Choosing N-representability conditions beyond P, Q and G: one C–N π bond and two lone pairs of the molecule SC1=NS1

The molecule CHNS₂ (SMILES SC1=NS1, with its heavy atoms numbered from the left). Bond lengths in Å: C–N 1.25. We keep 6 electrons in 7 localized RHF/6-31G* orbitals, and freeze the other 40. Filled in the mean field: 1 = sp(N), 2 = π(C–N), 3 = p(S4). Empty: 4 = π*(C–N), 5 = outer sp(N), 6 = outer p(N), 7 = outer σ(C–N–S4). Outer orbitals lie beyond the valence shells.

H = Σ h_pq E_pq + ½ Σ (pq|rs)(E_pq E_rs − δ_qr E_ps), where E_pq = a_p†a_q + b_p†b_q, and a and b annihilate up and down electrons. Our bounds are for this finite model, defined by these rounded integrals, with h_pq = h_qp, (pq|rs) = (qp|rs) = (rs|pq) and all others zero. Repulsion integrals under 10 were replaced by their mean field. All energies are in millihartree.
h11 = −2874, h22 = −2536, h33 = −1853, h44 = −2008, h55 = −1372, h66 = −1367, h77 = −1166, h15 = 395, h17 = 21, h23 = −66, h24 = 340, h26 = 280, h34 = −57, h36 = −132, h46 = −211, h57 = −89
(11|11) = 762, (11|22) = 503, (11|33) = 235, (11|44) = 444, (11|55) = 619, (11|66) = 503, (11|77) = 346, (22|22) = 536, (22|33) = 263, (22|44) = 496, (22|55) = 428, (22|66) = 451, (22|77) = 364, (33|33) = 472, (33|44) = 258, (33|55) = 226, (33|66) = 266, (33|77) = 404, (44|44) = 514, (44|55) = 381, (44|66) = 402, (44|77) = 340, (55|55) = 543, (55|66) = 443, (55|77) = 310, (66|66) = 447, (66|77) = 338, (77|77) = 415
(12|12) = 51, (14|14) = 47, (15|15) = 131, (16|16) = 27, (17|17) = 15, (24|24) = 142, (25|25) = 17, (26|26) = 66, (27|27) = 34, (36|36) = 13, (37|37) = 60, (45|45) = 15, (46|46) = 66, (47|47) = 13, (56|56) = 57, (67|67) = 10
(11|15) = −187, (11|17) = −26, (11|23) = −13, (11|24) = −166, (11|26) = −108, (11|34) = 22, (11|36) = 36, (11|46) = 123, (22|15) = −99, (22|17) = 16, (22|24) = −55, (22|26) = −83, (22|34) = 24, (22|36) = 30, (22|46) = 70, (33|15) = −10, (33|34) = −22, (44|15) = −86, (44|17) = 10, (44|24) = 11, (44|26) = −85, (44|34) = 26, (44|36) = 22, (44|46) = 38, (55|15) = −127, (55|17) = −19, (55|24) = −127, (55|26) = −76, (55|34) = 16, (55|36) = 29, (55|46) = 90, (66|15) = −99, (66|24) = −103, (66|26) = −70, (66|34) = 14, (66|36) = 30, (66|46) = 81, (77|15) = −39, (77|24) = −22, (77|26) = −21, (77|36) = 17, (77|46) = 24
(12|14) = −47, (12|16) = −20, (12|25) = −11, (12|27) = 27, (12|45) = 17, (12|47) = −17, (12|56) = 47, (14|16) = 21, (14|25) = 13, (14|27) = −28, (14|45) = −16, (14|47) = 13, (14|56) = −45, (15|24) = 64, (15|26) = 68, (15|36) = −11, (15|46) = −69, (16|25) = 20, (16|45) = −20, (16|56) = −13, (23|24) = 14, (24|26) = 39, (24|36) = −14, (24|46) = −78, (25|45) = −15, (26|46) = −52, (27|56) = 28, (45|56) = 12, (47|56) = −13

How cheaply can we bound the energy E of the lowest singlet to within 0.4? The variational 2-RDM (two-electron reduced density matrix) lower bound, or bootstrap, is a semidefinite program. Its unknowns are the one- and two-body moments (expectation values), and it minimizes ⟨H⟩ under conditions that the true state meets. The moments that it finds, the minimizer, need not be those of any state. They can be taken real, and averaged over spin rotations and the changes of orbitals' signs that leave H unchanged. We start with the sum rules ⟨N⟩ = 6, ⟨E_pq N⟩ = 6⟨E_pq⟩ and ⟨S²⟩ = 0, and with ⟨O†O⟩ ≥ 0 for every O that removes two electrons (the P condition), adds two (Q) or moves one (G). At each step we try further conditions, going on to larger ones, up to a limit, if none gains much. We shortlist them by their results, and from that list keep the cheapest that meets the target, or else the cheapest that gains at least nine tenths as much as the best.

For orbital 1, say, α1 = a1†a1, β1 = b1†b1, α1′ = 1 − α1, n1 = E11, m1 = 2 − n1, S1 is its spin, and z1, s1 and d1 project on zero, single and double occupation. A configuration lists the number of electrons in each orbital. The upper bound comes from a truncated configuration-interaction (CI) trial state, here multireference CISD (up to two electrons moved from 2220000 or 2022000), at −8905.757. Its main configurations, with their weights rounded down, are 2220000 95.6%, 2022000 2.9%, 1121100 0.25%, 0220200 0.22%, 1120110 0.18%, 2121000 0.10%. We build several such states with the help of full CI, which is affordable here, and pick one with a small error. Full CI also guides the search, by showing how much is left to gain. Numbers are computed in floating point unless they are called proved. Proved bounds are rounded outwards. Unproved energies and gains can be off by 1 in their last digit, as we round them so that they add up. Working uses the printed numbers, an expectation value given without working uses the unrounded moments, and a 0 may be a small number rounded.

Step 1. P, Q and G give −8910.718, which leaves a gap of 4.961. We show a few of the moments, rounded, in units of 10⁻⁴. We mostly pick ones that differ a lot from the trial state's, or that a test below depends on.
moment | meaning | trial state | minimizer
d7 | outer σ(C–N–S4) doubly occupied | 10 | 23
m3 | holes in p(S4) | 32 | 84
m1m3 | holes in sp(N) times holes in p(S4) | 1 | 76
m2m3 | holes in π(C–N) times holes in p(S4) | 13 | 100
S2·S7 | spin correlation of π(C–N) and outer σ(C–N–S4) | −8 | −13
E41E72 | electrons from sp(N) to π*(C–N) and from π(C–N) to outer σ(C–N–S4) | 630 | 1002
E61E52 | electrons from sp(N) to outer p(N) and from π(C–N) to outer sp(N) | 112 | −3
Against the trial state, the minimizer changes the terms of H that move no electrons by +7.07. Among the others, it saves most on moving two electrons from sp(N) and π(C–N) to π*(C–N) and outer σ(C–N–S4) (−2.08), then two electrons from sp(N) and π(C–N) to outer sp(N) and outer p(N) (−1.99), then a pair from p(S4) to outer σ(C–N–S4) (−1.91).
With K = n4 + n5 + n6 + n7 electrons excited, ⟨K(K − 1)⟩/⟨K⟩ would be 1 for double excitations alone. It is 1.00 in the trial state and 1.43 in the minimizer, whose excitations come in larger bunches.

Erdahl's T1 condition is ⟨O†O + OO†⟩ ≥ 0 for any sum O of products of three annihilators. The three-body terms cancel. T2 is like T1, but for products of a creator followed by two annihilators. The negative eigenvalues of the whole T1 matrix, over spin orbitals, add up to −840 in those units, with most weight on products of the orbitals 145 (7%), 347 (7%), 124 (6%) and 245 (5%). Those of T2 add up to −4275, led by 2†15 (3%), 1†24 (2%), 1†37 (2%) and 4†26 (2%).

To find the numbered tests, we scan thousands of simple inequalities at the minimizer, and pick a few that it breaks, favouring short ones with a large estimated gain. For contrast, we sometimes add one that it meets.

(1) An odd number of electrons in π(C–N) leaves a net spin. With Y = m2 − 1 and T = S2 + 2 S7, Y + 2Tz is odd, so its square is at least 1, and averaging over rotations gives 3Y² + 4T² ≥ 3.
⟨Y²⟩ = ⟨1 − m2 + 2 z2⟩ = 10000 − 722 + 2(313) = 9904
⟨T²⟩ = ⟨¾ s2 + 3 s7 + 4 S2·S7⟩ = ¾(96) + 3(5) + 4(−13) = 35
⟨3Y² + 4T² − 3⟩ = 3(9904) + 4(35) − 30000 = −148, which is impossible. The trial state gives 3.2.

(2) The spin of outer σ(C–N–S4) can't pair fully with π(C–N) and p(S4) at once. They have spin j ≤ 1, and its product with a spin ½ is at least −(j + 1)/2. So S7·(S2 + S3) ≥ −s7.
⟨s7 + S2·S7 + S3·S7⟩ = 5 + (−13) + 0 = −8, which is impossible. The trial state gives 2.8.

T2′ extends T2 by letting each of its two squares add its own single annihilators, on any of the same orbitals, to O. Braces limit O to some orbitals. Three sets in braces give the orbitals for each of O's three factors. Doublet or quartet limits O to that spin. We can ask that a few orbitals have a positive reduced density matrix, with only the electron numbers and spins that the other orbitals can complete. Its higher moments are new unknowns, shared with any other condition on those orbitals.
A condition's cost is its number of Lagrange multipliers: one for an equation or inequality, and r(r + 1)/2 for each spin block with r rows, which makes 3724 for P, Q and G. Its least eigenvalue is that of its matrix at the current minimizer, in the moments' units, with a row for each distinct product of operators. Its gain is the rise in the bound when we add it and solve again. A density matrix has a row for each allowed state. Higher moments are chosen to make the least eigenvalue as large as possible, even where kept conditions share them.
To search for good orbitals for a type of condition, we estimate the gains of many choices, solve with up to three of the most promising, and list the best. Other candidates may just take the orbitals of a numbered test. In all we solve with 19 conditions, and list 10.
condition | cost | least eigenvalue | gain
density matrix of {2,7} | 15 | −1.5 | 0.519
(1) for every choice of orbitals | 42 | – | 0.520
density matrix of {2,5,7} | 105 | −0.40 | 0.558
density matrix of {2,3,7} | 105 | −0.71 | 1.203
(2) for every choice of orbitals | 105 | – | 0.376
doublet T1 on {1,7}{2,3,4}{2,3,4} | 171 | −13 | 0.429
T1 on {4}{1,2,3}{2,5,7} | 189 | −12 | 0.225
T1 on {1,2,4,6} | 220 | −14 | 0.248
density matrices of all pairs | 315 | −1.9 | 0.540
T2′ on {2,5,7} | 606 | −6.2 | 0.549
We keep the density matrix of {2,3,7}, and the gap falls to 3.758.

Step 2.
moment | meaning | trial state | minimizer
m3 | holes in p(S4) | 32 | 77
m1m3 | holes in sp(N) times holes in p(S4) | 1 | 72
m1n4 | holes in sp(N) times electrons in π*(C–N) | 80 | 135
m1n5 | holes in sp(N) times electrons in outer sp(N) | 140 | 180
E61E52 | electrons from sp(N) to outer p(N) and from π(C–N) to outer sp(N) | 112 | −20
⟨K(K − 1)⟩/⟨K⟩ is 1.35, against 1.00 in the trial state.

The negative eigenvalues of T1 add up to −770, led by 124 (9%), 145 (7%), 245 (5%) and 246 (5%). Those of T2 add up to −3598, led by 2†15 (3%), 1†24 (3%), 4†26 (3%) and 2†14 (2%).

(3) This tests the amplitude for moving two electrons from sp(N) and π*(C–N) to π(C–N) and outer σ(C–N–S4) with the T1 operators u = a1b4a5, v = a2a5b7 and w = b2a5a7, writing (u,v) for ⟨u†v + vu†⟩.
(u,u) = ⟨α1β4α5 + α1′β4′α5′⟩ = ⟨½ m1 − ¼ m1n4 − ¼ m1n5 + ¼ n4n5 − ⅓ S1·S4 + ⅓ S1·S5 − ⅓ S4·S5⟩ = ½(139) − ¼(135) − ¼(180) + ¼(71) − ⅓(2) + ⅓(−28) − ⅓(−2) ≈ −0.8, which is already impossible
(v,v) = ⟨α2α5β7 + α2′α5′β7′⟩ = ⟨½ m2 − ¼ m2n5 − ¼ m2n7 + ¼ n5n7 + ⅓ S2·S5 − ⅓ S2·S7 − ⅓ S5·S7⟩ = ½(723) − ¼(70) − ¼(38) + ¼(21) + ⅓(11) − ⅓(−8) − ⅓(−5) ≈ 348
(w,w) = ⟨β2α5α7 + β2′α5′α7′⟩ = ⟨½ m2 − ¼ m2n5 − ¼ m2n7 + ¼ n5n7 − ⅓ S2·S5 − ⅓ S2·S7 + ⅓ S5·S7⟩ = ½(723) − ¼(70) − ¼(38) + ¼(21) − ⅓(11) − ⅓(−8) + ⅓(−5) ≈ 337
(u,v) = ⟨−a2†b7†b4a1⟩ = ⟨−⅓ E21E74 − ⅙ E71E24⟩ = −⅓(84) − ⅙(64) ≈ −39
(u,w) = ⟨a7†b2†b4a1⟩ = ⟨⅙ E21E74 + ⅓ E71E24⟩ = ⅙(84) + ⅓(64) ≈ 35
(v,w) = ⟨−a2†b7†b2a7⟩ = ⟨⅔ S2·S7⟩ = ⅔(−8) ≈ −5.3
For O = 10u + v − w, (O,O) = 100(−0.8) + 348 + 337 + 20(−39) − 20(35) − 2(−5.3) ≈ −864, which is impossible. The trial state gives 656.

We solve with 24 conditions, and list 11.
condition | cost | least eigenvalue | gain
T1 on {2,4,6} | 37 | −6.7 | 0.059
T1 on {5}{1,2}{4,7} | 46 | −13 | 0.133
density matrix of {2,5,7} | 105 | −0.10 | 0.026
density matrix of {1,2,5} | 105 | −0.79 | 0.279
density matrices of all pairs | 315 | −0.66 | 0.002
T1 on {1,2,4}{1,2,4,5}{1,2,4,6} | 583 | −14 | 0.489
T2′ on {1,2,5} | 606 | −9.6 | 0.214
doublet T1 on {1,5}{1,2,6}{1,2,4,7} | 630 | −18 | 0.533
T1 on {1,2,4,5,6} | 875 | −17 | 0.607
density matrix of {1,2,5,6} | 902 | −0.33 | 0.599
quartet T2 on {1,2,3,4,7}†{1,4,5,6}{2,4,5,6} | 1275 | −12 | 0.530
The last addition has cut the gain of the density matrix of {2,5,7} from 0.558 to 0.026. We keep T1 on {1,2,4,5,6}, and the gap falls to 3.151.

Step 3.
moment | meaning | trial state | minimizer
m3 | holes in p(S4) | 32 | 74
m1m3 | holes in sp(N) times holes in p(S4) | 1 | 67
m3n7 | holes in p(S4) times electrons in outer σ(C–N–S4) | 33 | 79
S1·S7 | spin correlation of sp(N) and outer σ(C–N–S4) | 1 | 6
E42² | a pair from π(C–N) to π*(C–N) | −3355 | −3445
⟨K(K − 1)⟩/⟨K⟩ is 1.28, against 1.00 in the trial state.

The negative eigenvalues of T1 add up to −579, led by 124 (6%), 347 (6%), 245 (6%) and 125 (5%). Those of T2 add up to −2831, led by 4†37 (2%), 2†12 (2%), 1†37 (2%) and 1†24 (2%).

(4) The spin of sp(N) can couple to outer σ(C–N–S4) only while that holds one electron, and S1·S7 is −¾ in a singlet and ¼ in a triplet. So S1·S7 ≤ ¼ s7.
⟨¼ s7 − S1·S7⟩ = ¼(11) − 6 = −3.25, which is impossible. The trial state gives 2.1.

(5) This tests the amplitude for moving two electrons from sp(N) and π*(C–N) to π(C–N) and outer σ(C–N–S4) with the T1 operators u = a2a3b7, v = a1a3b4 and w = b1a3a4.
(u,u) = ⟨α2α3β7 + α2′α3′β7′⟩ = ⟨½ n7 + ¼ m2m3 − ¼ m2n7 − ¼ m3n7 + ⅓ S2·S3 − ⅓ S2·S7 − ⅓ S3·S7⟩ = ½(49) + ¼(54) − ¼(44) − ¼(79) + ⅓(−11) − ⅓(−8) − ⅓(0) = 6.25
(v,v) = ⟨α1α3β4 + α1′α3′β4′⟩ = ⟨½ n4 + ¼ m1m3 − ¼ m1n4 − ¼ m3n4 + ⅓ S1·S3 − ⅓ S1·S4 − ⅓ S3·S4⟩ = ½(734) + ¼(67) − ¼(116) − ¼(68) + ⅓(−4) − ⅓(1) − ⅓(−14) ≈ 341
(w,w) = ⟨β1α3α4 + β1′α3′α4′⟩ = ⟨½ n4 + ¼ m1m3 − ¼ m1n4 − ¼ m3n4 − ⅓ S1·S3 − ⅓ S1·S4 + ⅓ S3·S4⟩ = ½(734) + ¼(67) − ¼(116) − ¼(68) − ⅓(−4) − ⅓(1) + ⅓(−14) ≈ 334
(u,v) = ⟨a2†b7†b4a1⟩ = ⟨⅓ E21E74 + ⅙ E71E24⟩ = ⅓(88) + ⅙(65) ≈ 40
(u,w) = ⟨−a2†b7†b1a4⟩ = ⟨−⅙ E21E74 − ⅓ E71E24⟩ = −⅙(88) − ⅓(65) ≈ −36
(v,w) = ⟨−a1†b4†b1a4⟩ = ⟨⅔ S1·S4⟩ = ⅔(1) ≈ 0.7
For O = 9u − v + w, (O,O) = 81(6.25) + 341 + 334 − 18(40) + 18(−36) − 2(0.7) ≈ −188, which is impossible. The trial state gives 97. Mixing in 188/285 ≈ 66% of the trial state would repair it, so alone it can close at most that much of the gap.

We solve with 27 conditions, and list 12. From a long list like this one we also drop some at random, but never the best of all.
condition | cost | least eigenvalue | gain
(5) alone | 1 | – | 0.020
(5) with any coefficients | 6 | −2.4 | 0.020
density matrix of {1,7} | 15 | −1.9 | 0.014
T2′ on {1,7} | 81 | −5.1 | 0.009
density matrix of {1,2,5} | 105 | −0.35 | 0.103
T1 on {1,2,3,4,7} | 875 | −9.0 | 0.252
density matrix of {1,2,4,7} | 902 | −0.33 | 0.432
density matrix of {1,2,5,6} | 902 | −0.15 | 0.306
T1 on {1,2,7}{1,4,7}{3,5,6,7} | 1609 | −10 | 0.516
T1 on {1,2,4,5,6,7} | 2695 | −13 | 1.025
T1 on {1,2,4}{1,2,5,6}{1,2,3,4,6,7} | 3256 | −15 | 1.244
T2 on {1,2,3}†{1,2,3}{1,3,4,5,7} | 3747 | −12 | 0.223
We keep T1 on {1,2,4}{1,2,5,6}{1,2,3,4,6,7}, and the gap falls to 1.907.

Step 4. The unit is now 10⁻⁵.
moment | meaning | trial state | minimizer
d7 | outer σ(C–N–S4) doubly occupied | 99 | 159
m1m3 | holes in sp(N) times holes in p(S4) | 8 | 427
m1n7 | holes in sp(N) times electrons in outer σ(C–N–S4) | 116 | 528
m3n7 | holes in p(S4) times electrons in outer σ(C–N–S4) | 331 | 553
E42² | a pair from π(C–N) to π*(C–N) | −33554 | −34171
Against the trial state, the minimizer changes the terms of H that move no electrons by +3.80. Among the others, it saves most on moving a pair from π(C–N) to π*(C–N) (−0.88), then a pair from sp(N) to outer sp(N) (−0.71), then a pair from p(S4) to outer σ(C–N–S4) (−0.61).
⟨K(K − 1)⟩/⟨K⟩ is 1.16, against 1.00 in the trial state.

The negative eigenvalues of T1 add up to −1598, led by 237 (12%), 347 (9%), 367 (7%) and 137 (7%). Those of T2 add up to −11256, led by 1†37 (3%), 1†35 (3%), 4†37 (3%) and 5†17 (2%).

(6) W = 5 S2·S7 − 3 S6·S7 vanishes unless outer σ(C–N–S4) has an unpaired electron. If only orbital 2 has one too, W ≥ −15/4, and if only 6 has, W ≥ −¾. If both have, W is ½ in the quartet and −4 or 3 in the doublets. So W ≥ −4 s7.
⟨4 s7 + 5 S2·S7 − 3 S6·S7⟩ = 4(86) + 5(−65) − 3(30) = −71, which is impossible. The trial state gives 37.

(7) This tests the amplitude for moving two electrons from sp(N) and π*(C–N) to π(C–N) and outer σ(C–N–S4) with the T1 operators u = a2a3b7, v = a3a6b7, w = a1a3b4 and x = b1a3a4.
(u,u) = ⟨α2α3β7 + α2′α3′β7′⟩ = ⟨½ n7 + ¼ m2m3 − ¼ m2n7 − ¼ m3n7 + ⅓ S2·S3 − ⅓ S2·S7 − ⅓ S3·S7⟩ = 43
(v,v) = ⟨α3α6β7 + α3′α6′β7′⟩ = ⟨½ m3 − ¼ m3n6 − ¼ m3n7 + ¼ n6n7 + ⅓ S3·S6 − ⅓ S3·S7 − ⅓ S6·S7⟩ = 68
(w,w) = ⟨α1α3β4 + α1′α3′β4′⟩ = ⟨½ n4 + ¼ m1m3 − ¼ m1n4 − ¼ m3n4 + ⅓ S1·S3 − ⅓ S1·S4 − ⅓ S3·S4⟩ = 3364
(x,x) = ⟨β1α3α4 + β1′α3′α4′⟩ = ⟨½ n4 + ¼ m1m3 − ¼ m1n4 − ¼ m3n4 − ⅓ S1·S3 − ⅓ S1·S4 + ⅓ S3·S4⟩ = 3331
(u,v) = ⟨a6†a2α3′ − a6†a2β7⟩ = ⟨⅙ E62m3 − ⅓ E62n7 + ⅙ E63E32 − ⅙ E72E67⟩ = 20
(u,w) = ⟨a2†b7†b4a1⟩ = ⟨⅓ E21E74 + ⅙ E71E24⟩ = 330
(u,x) = ⟨−a2†b7†b1a4⟩ = ⟨−⅙ E21E74 − ⅓ E71E24⟩ = −280
(v,w) = ⟨−a6†b7†b4a1⟩ = ⟨−⅓ E61E74 − ⅙ E71E64⟩ = 46
(v,x) = ⟨a6†b7†b1a4⟩ = ⟨⅙ E61E74 + ⅓ E71E64⟩ = 33
(w,x) = ⟨−a1†b4†b1a4⟩ = ⟨⅔ S1·S4⟩ = −13
For O = 11u − 2v − w + x, (O,O) = 121(43) + 4(68) + 3364 + 3331 − 44(20) − 22(330) + 22(−280) + 4(46) − 4(33) − 2(−13) = −2052, which is impossible. The trial state gives 867. So alone it can close at most 2052/2919 ≈ 70% of the gap.

We solve with 14 conditions, and list 10.
condition | cost | least eigenvalue | gain
(7) alone | 1 | – | 0.016
T1 on {3}{4,7}{1,2,6} | 99 | −23 | 0.020
(6) for every choice of orbitals | 210 | – | 0.018
density matrices of all pairs | 315 | −4.3 | 0.002
T2′ on {2,6,7} | 606 | −6.2 | 0.015
density matrix of {1,2,4,7} | 902 | −1.4 | 0.223
T1 on {1,2,4,5,6,7} | 2695 | −48 | 0.230
doublet T1 on {1,2,3,5}{1,2,3,5,7}{1,2,3,4,5,6} | 3570 | −59 | 0.223
all of T1 | 6958 | −86 | 0.690
T2 on {1,2,3,4,6,7}†{3,7}{1,2,3,4,5,7} | 8745 | −66 | 0.173
We keep all of T1, and the gap falls to 1.217.

Step 5. The unit is now 10⁻⁴.
moment | meaning | trial state | minimizer
m3 | holes in p(S4) | 32 | 46
n4 | electrons in π*(C–N) | 681 | 708
m1m3 | holes in sp(N) times holes in p(S4) | 1 | 26
E42² | a pair from π(C–N) to π*(C–N) | −3355 | −3393
E51² | a pair from sp(N) to outer sp(N) | −960 | −995

The negative eigenvalues of T2 add up to −328, led by 7†26 (3%), 6†16 (3%), 5†15 (3%) and 6†56 (3%).

(8) An orbital that is empty or doubly occupied acts as a spin ½ (Anderson's pseudospin), which adding a pair flips. W = ¼[(n6 − 1)(n7 − 1) + (E67² + E76²)] is a product of the pseudospins of outer p(N) and outer σ(C–N–S4). It is ¼ or −¾ if neither is singly occupied, and otherwise 0. So W ≤ ¼(1 − s6).
⟨¼(1 − s6) − W⟩ = ⟨¼ n7 + ½ d6 − ¼ n6n7 − ½ E76²⟩ = ¼(36) + ½(7) − ¼(10) − ½(14) = 3, so it holds. The trial state gives 6.

We solve with 7 conditions, and list 5.
condition | cost | least eigenvalue | gain
density matrices of {1,2,4,7} and {2,4,6,7} | 1804 | −0.07 | 0.180
T2′ on {1,2,4,7} | 2928 | −1.4 | 0.019
T2′ on {1,2,3,4,7} | 10455 | −4.6 | 0.189
T2′ on {1,2,4,5,6,7}†{4,5,6,7}{1,2,4,5,6,7} | 24480 | −4.5 | 0.326
all of T2 | 69874 | −7.0 | 0.981
We keep all of T2, and the gap falls to 0.236.

These five additions cost 81068, and meet the target. Leaving out each addition in turn would lose 0.000, 0.000, 0.000, 0.002 and 0.981. So all of T1, the costliest that the target can spare, could now be dropped, which would save 6958 and leave a gap of 0.238. For comparison, P, Q and G would leave 1.739 with all of T1 at a cost of 6958, or 0.238 with all of T2′ at a cost of 74781.

For the conditions that we kept, the Lagrange multipliers write H as a constant plus terms with nonnegative expectation values (a sum-of-squares certificate, too long to print). Rounding them and the trial state, checking in exact arithmetic and rounding the result outwards proves −8905.994 ≤ E ≤ −8905.757.
Evaluating the certificate in the trial state shows where the remaining gap is, rounded so as to add up: 0.001 in P, 0.002 in Q, 0.029 in G, 0.001 in all of T1 and 0.203 in all of T2. The other conditions have under 0.001 each. Full CI gives −8905.945, so 0.188 of the gap is the trial state's own error.